Ground-state conditions on ⟨X⟩ for the transverse-field Ising antiferromagnet on a modulated checkerboard lattice, J = (1, 0.4, 0.5), h = 1

Spins 1/2 with Pauli matrices X, Y, Z sit on an infinite checkerboard lattice with a periodic pattern of couplings. Its 2D cell has two sites (A, B), and A(1,0) is A shifted by (1,0) cells. Each cell's six bonds form three symmetry classes:
class 1, J₁ = 1: A–A(1,0) (making chains)
class 2, J₂ = 0.4: A–B, A–B(−1,0), A–B(0,−1), A–B(−1,−1) (making a connected net)
class 3, J₃ = 0.5: B–B(0,1) (making chains)
H = Σ J ZᵢZⱼ − h Σ Xᵢ counts each bond once, with h = 1. Bound x(B), the mean of ⟨X⟩ over the B sites, from both sides, for every periodic state that has the least energy per site, e.

Bounds and ranges are rounded outwards (lower ends down, upper ends up). Widths and percentages come from the printed numbers.

Let z₁, z₂, z₃ be the means of ⟨ZZ⟩ over each class and x(A), x(B) those of ⟨X⟩ over each letter's sites. Then e = 0.5 z₁ + 0.8 z₂ + 0.25 z₃ − 0.5 x(A) − 0.5 x(B). A ground state is stationary, ⟨[H, O]⟩ = 0 for any local O. It is also stable, ⟨P†[H, P]⟩ ≥ 0, as no local operator P can lower its energy (Bratteli–Kishimoto–Robinson). Both conditions are linear in the state, so they survive averaging over symmetries.

Call B site 0 and its neighbours A, A(1,0), A(0,1), A(1,1), B(0,1), B(0,−1) sites 1 to 6. Then
  [H, Z₀]/2i = Y₀
  [H, Y₀]/2i = −Z₀ − 0.4 X₀Z₁ − 0.4 X₀Z₂ − 0.4 X₀Z₃ − 0.4 X₀Z₄ − 0.5 X₀Z₅ − 0.5 X₀Z₆
For P = aZ₀ + ibY₀, stability reads a²(x(B)) + 2ab(1) + b²(x(B) − 1.6 z₂ − z₃) ≥ 0 for all real a and b. So x(B) > 0 and, since |⟨ZZ⟩| ≤ 1, the determinant gives x(B)² + 2.6 x(B) ≥ 1. That alone proves x(B) ≥ 0.340.
Stationarity of Y₀Z₁, with equivalent strings merged, is
  −0.4 x(B) + ⟨Y₀Y₁⟩ − z₂ − 0.4 ⟨X₀Z₁Z₂⟩ − 0.4 ⟨X₀Z₁Z₃⟩ − 0.4 ⟨X₀Z₁Z₄⟩ − 0.5 ⟨X₀Z₁Z₅⟩ − 0.5 ⟨X₀Z₁Z₆⟩ = 0.

Any state bounds e from above. These repeat a unit along the given cell vectors, perhaps with commuting or disjoint gates on top, so that interval arithmetic can evaluate them on the infinite lattice.
optimized unit | repeated by | e ≤
four unentangled spins | (2,0) (0,1) | −1.125 + 10⁻⁶
four spins with 12 commuting gates exp(−iθSᶻSᶻ), one a bond, in local axes | (2,0) (0,1) | −1.1736
one 16-site cluster | (2,2) (2,−2) | −1.1564
one 16-site cluster joined by four 4-site gates | (2,−2) (1,3) | −1.1804

The matrix ⟨P†Q⟩ over any list of operators is positive semidefinite in every state. A ground state averaged over symmetries keeps its energy, so entries can be equated under translations and 4 point operations, and many vanish or coincide by spin symmetries and time reversal. Optimizing over the remaining entries, or moments, is a semidefinite program, whose dual certificate is verified in interval arithmetic. Lists are centred on A and B, with 1 included, and reach is the sum of an operator's sites' distances from the centre, in bonds. This positivity uses X, Y, Z to reach 3 (141+141); H's own bond strings to reach 3 (30+30); other Pauli strings on bonds to reach 2 (96+96). Stability uses X, Y, Z to reach 1 (21+21); bond strings to reach 1 (54+54). The equations come from those short products O of two listed operators whose commutator needs no new moment. Each row minimizes and maximizes x(B), and also e where no trial energy is assumed.
row | constraints | moments | equations | x(B) | width, of the possible 2 | e | seconds for x(B)
1 | positivity, and e at most the unentangled state's | 1411 | 0 | 0.579 to 1.000 | 21% | ≥ −1.1969 | 4
2 | positivity, and e at most the best trial state's | 1411 | 0 | 0.799 to 0.989 | 9.5% | ≥ −1.1969 | 5
3 | positivity and stationarity, with no trial state | 1411 | 36 | −0.943 to 0.944 | 94% | −1.1965 to 1.7173 | 5
4 | row 3, and stability for P on one site | 1411 | 36 | 0.765 to 0.943 | 8.9% | −1.1965 to −1.0143 | 5
5 | row 3, and stability for sums of one-site operators | 1411 | 36 | 0.830 to 0.943 | 5.7% | −1.1965 to −1.0877 | 5
6 | row 5, with bond strings in those sums | 1499 | 66 | 0.900 to 0.941 | 2.1% | −1.1964 to −1.1513 | 9
7 | row 6 without stationarity | 1499 | 0 | 0.884 to 0.946 | 3.1% | −1.1968 to −1.1459 | 8
8 | row 6, and e at most the best trial state's | 1499 | 66 | 0.908 to 0.941 | 1.7% | ≥ −1.1964 | 8
9 | row 8 with longer lists | 3591 | 258 | 0.912 to 0.939 | 1.4% | ≥ −1.1947 | 66

Row 9 takes X, Y, Z to reach 4 (237+237); H's own bond strings to reach 5 (86+86) for positivity and X, Y, Z to reach 2 (69+69) for stability. The trial energy alone (row 2) leaves a window of 0.19, stability and stationarity alone (row 6) leave 0.041, and together (row 8) they leave 0.033. With no wavefunction at all, the conditions prove e ≤ −1.1513, which beats the unentangled state but not the best one.

The rows' certificates aren't printed. Row 9 gives the best lower bound on e, and a trial state the best upper one. So −1.1947 ≤ e ≤ −1.1804, which is 0.0554 to 0.0697 below the unentangled state's −1.125. Diagonalizing 16 sites with periods (2,2) (2,−2) gives an uncertified −1.2025, which the lower bound rules out for the infinite lattice.
The result is 0.912 ≤ x(B) ≤ 0.939, from row 9. The unentangled state has 1.000, which is ruled out, and the best trial state has 0.942, which is ruled out. Row 8 also bounds other symmetry-averaged means:
mean | proved range
z₁ | −0.682 to −0.400
z₂ | −0.083 to −0.026
z₃ | −0.263 to −0.182
ZZ on A–A(0,1) (2 steps apart) | −0.627 to 0.632
ZZ on A–A(1,1) (2 steps apart) | −0.623 to 0.625
ZZ on A–A(0,2) (3 steps apart) | −0.643 to 0.642

At other fields, row 6 needs no trial state to give:
h | x(B) | e | width of e's range, relative to its lower end
0.25 | 0.258 to 0.801 | −0.7749 to −0.4265 | 45%
0.5 | 0.535 to 0.868 | −0.8600 to −0.6782 | 21%
0.75 | 0.782 to 0.912 | −1.0086 to −0.9174 | 9.0%
1.25 | 0.941 to 0.958 | −1.4078 to −1.3853 | 1.6%
1.5 | 0.959 to 0.968 | −1.6329 to −1.6211 | 0.72%
2 | 0.976 to 0.979 | −2.1023 to −2.0988 | 0.17%